A characteristic polynomial for the Bose–Hubbard model on a star with three arms

The bonds ⟨ij⟩ are 1–2, 1–3, 1–4. N bosons have H = −Σ t(bᵢ†bⱼ + bⱼ†bᵢ) + Σ U nᵢ(nᵢ − 1)/2. Enclose the lowest eigenvalue E₀ for
  (a) N = 2; t = 1; U = 8
  (b) N = 2; t = 1; U = −1
  (c) N = 2; t = 1; U = 8 on site 1 and −2 elsewhere
  (d) N = 2; t = 1; U = 3 on site 1 and −2 elsewhere

Bounds are rounded outwards (lower ones down, upper ones up). Percentages come from the rounded numbers as printed.

(a) Use the symmetric wavefunction ψ of the N positions, labelled by the sites' occupations. A hop from a site with n bosons then carries a factor n. No off-diagonal element is positive, so by Perron–Frobenius some ground state is nonnegative and has every symmetry. Up to the site permutations (2 3 4) and (2 3), the amplitudes (with their weights) are ψ₁ on 2000 (1), ψ₂ on 1100 (6), ψ₃ on 0200 (3), ψ₄ on 0110 (6). The weight w counts the configurations that share an amplitude, times N!/Π nᵢ!. H is symmetric for the squared norm Σ wψ², and ⟨H⟩ = Σ wψ(Hψ)/Σ wψ². On the amplitudes, H acts as
  (Hψ)₁ = 8ψ₁ − 6ψ₂
  (Hψ)₂ = −ψ₁ − ψ₃ − 2ψ₄
  (Hψ)₃ = −2ψ₂ + 8ψ₃
  (Hψ)₄ = −2ψ₂
The sums of the principal minors, size by size, are 8 + 8 = 16; −6 + 64 − 2 − 4 = 52; −64 − 32 − 32 = −128; −256. So q(x) = det(x − H) = x⁴ − 16x³ + 52x² + 128x − 256 = (x − 8)(x³ − 8x² − 12x + 32).

Expand about a whole number just below the spectrum: q(−3 + u) = u⁴ − 28u³ + 250u² − 724u + 341. The roots u are real because H is Hermitian, and positive because the signs alternate. With cₖ the coefficient of uᵏ, Σ 1/u = −c₁/c₀ and Σ 1/u² = (c₁² − 2c₀c₂)/c₀², and each sum exceeds the term of the lowest root. Σ 1/u = 724/341 gives E₀ ≥ −2.5291 (Newton's step), and Σ 1/u² = (724² − 2·341·250)/341² gives E₀ ≥ −3 + 341/√353676 ≥ −2.4267. The quotient of the sums is a weighted mean of the roots, so E₀ ≤ −3 + 724·341/353676 ≤ −2.3019. The trial state ψ = (3, 5, 1, 4) has Hψ = (−6, −12, −2, −10) and ⟨H⟩ = (−18 − 360 − 6 − 240)/(9 + 150 + 3 + 96) = −104/43 ≤ −2.4186.

Hence −2.4267 ≤ E₀ ≤ −2.4186, a gap of 0.33% of the trial energy's depth below the best unsymmetrized configuration (at 0). Numerically (uncertified) E₀ ≈ −2.42037, so the lower bound has 78% of the slack.

(b) Now
  (Hψ)₁ = −ψ₁ − 6ψ₂
  (Hψ)₂ = −ψ₁ − ψ₃ − 2ψ₄
  (Hψ)₃ = −2ψ₂ − ψ₃
  (Hψ)₄ = −2ψ₂
The minors add to −1 − 1 = −2; −6 + 1 − 2 − 4 = −11; 8 + 4 + 4 = 16; −4. So q(x) = x⁴ + 2x³ − 11x² − 16x − 4 = (x + 1)(x³ + x² − 12x − 4).

Now q(−4 + u) = u⁴ − 14u³ + 61u² − 88u + 12. Σ 1/u = 22/3 gives E₀ ≥ −3.8637, and Σ 1/u² = (88² − 2·12·61)/12² gives E₀ ≥ −4 + 12/√6280 ≥ −3.8486. Their quotient gives E₀ ≤ −4 + 88·12/6280 ≤ −3.8318. The trial state ψ = (8, 4, 3, 2) has Hψ = (−32, −15, −11, −8) and ⟨H⟩ = (−256 − 360 − 99 − 96)/(64 + 96 + 27 + 24) = −811/211 ≤ −3.8436.

Hence −3.8486 ≤ E₀ ≤ −3.8436, a gap of 0.18% of the trial energy's depth below the best unsymmetrized configuration (at −1). Numerically E₀ ≈ −3.84822, so the upper bound has 92% of the slack.

(c) Now
  (Hψ)₁ = 8ψ₁ − 6ψ₂
  (Hψ)₂ = −ψ₁ − ψ₃ − 2ψ₄
  (Hψ)₃ = −2ψ₂ − 2ψ₃
  (Hψ)₄ = −2ψ₂
The minors add to 8 − 2 = 6; −6 − 16 − 2 − 4 = −28; −4 − 32 + 8 = −28; 64. So q(x) = x⁴ − 6x³ − 28x² + 28x + 64.

Now q(−4 + u) = u⁴ − 22u³ + 140u² − 292u + 144. Σ 1/u = 73/36 gives E₀ ≥ −3.5069, and Σ 1/u² = (292² − 2·144·140)/144² gives E₀ ≥ −4 + 144/√44944 ≥ −3.3208. Their quotient gives E₀ ≤ −4 + 292·144/44944 ≤ −3.0644. The trial state ψ = (4, 7, 11, 4) has Hψ = (−10, −23, −36, −14) and ⟨H⟩ = (−40 − 966 − 1188 − 336)/(16 + 294 + 363 + 96) = −2530/769 ≤ −3.2899.

Hence −3.3208 ≤ E₀ ≤ −3.2899, a gap of 2.4% of the trial energy's depth below the best unsymmetrized configuration (at −2). Numerically E₀ ≈ −3.2929, so the lower bound has 90% of the slack.

(d) Now
  (Hψ)₁ = 3ψ₁ − 6ψ₂
  (Hψ)₂ = −ψ₁ − ψ₃ − 2ψ₄
  (Hψ)₃ = −2ψ₂ − 2ψ₃
  (Hψ)₄ = −2ψ₂
The minors add to 3 − 2 = 1; −6 − 6 − 2 − 4 = −18; 6 − 12 + 8 = 2; 24. So q(x) = x⁴ − x³ − 18x² − 2x + 24.

Now q(−4 + u) = u⁴ − 17u³ + 90u² − 162u + 64. Σ 1/u = 81/32 gives E₀ ≥ −3.6050, and Σ 1/u² = (162² − 2·64·90)/64² gives E₀ ≥ −4 + 64/√14724 ≥ −3.4726. Their quotient gives E₀ ≤ −4 + 162·64/14724 ≤ −3.2958. The trial state ψ = (5, 5, 7, 3) has Hψ = (−15, −18, −24, −10) and ⟨H⟩ = (−75 − 540 − 504 − 180)/(25 + 150 + 147 + 54) = −1299/376 ≤ −3.4547.

Hence −3.4726 ≤ E₀ ≤ −3.4547, a gap of 1.2% of the trial energy's depth below the best unsymmetrized configuration (at −2). Numerically E₀ ≈ −3.4578, so the lower bound has 83% of the slack.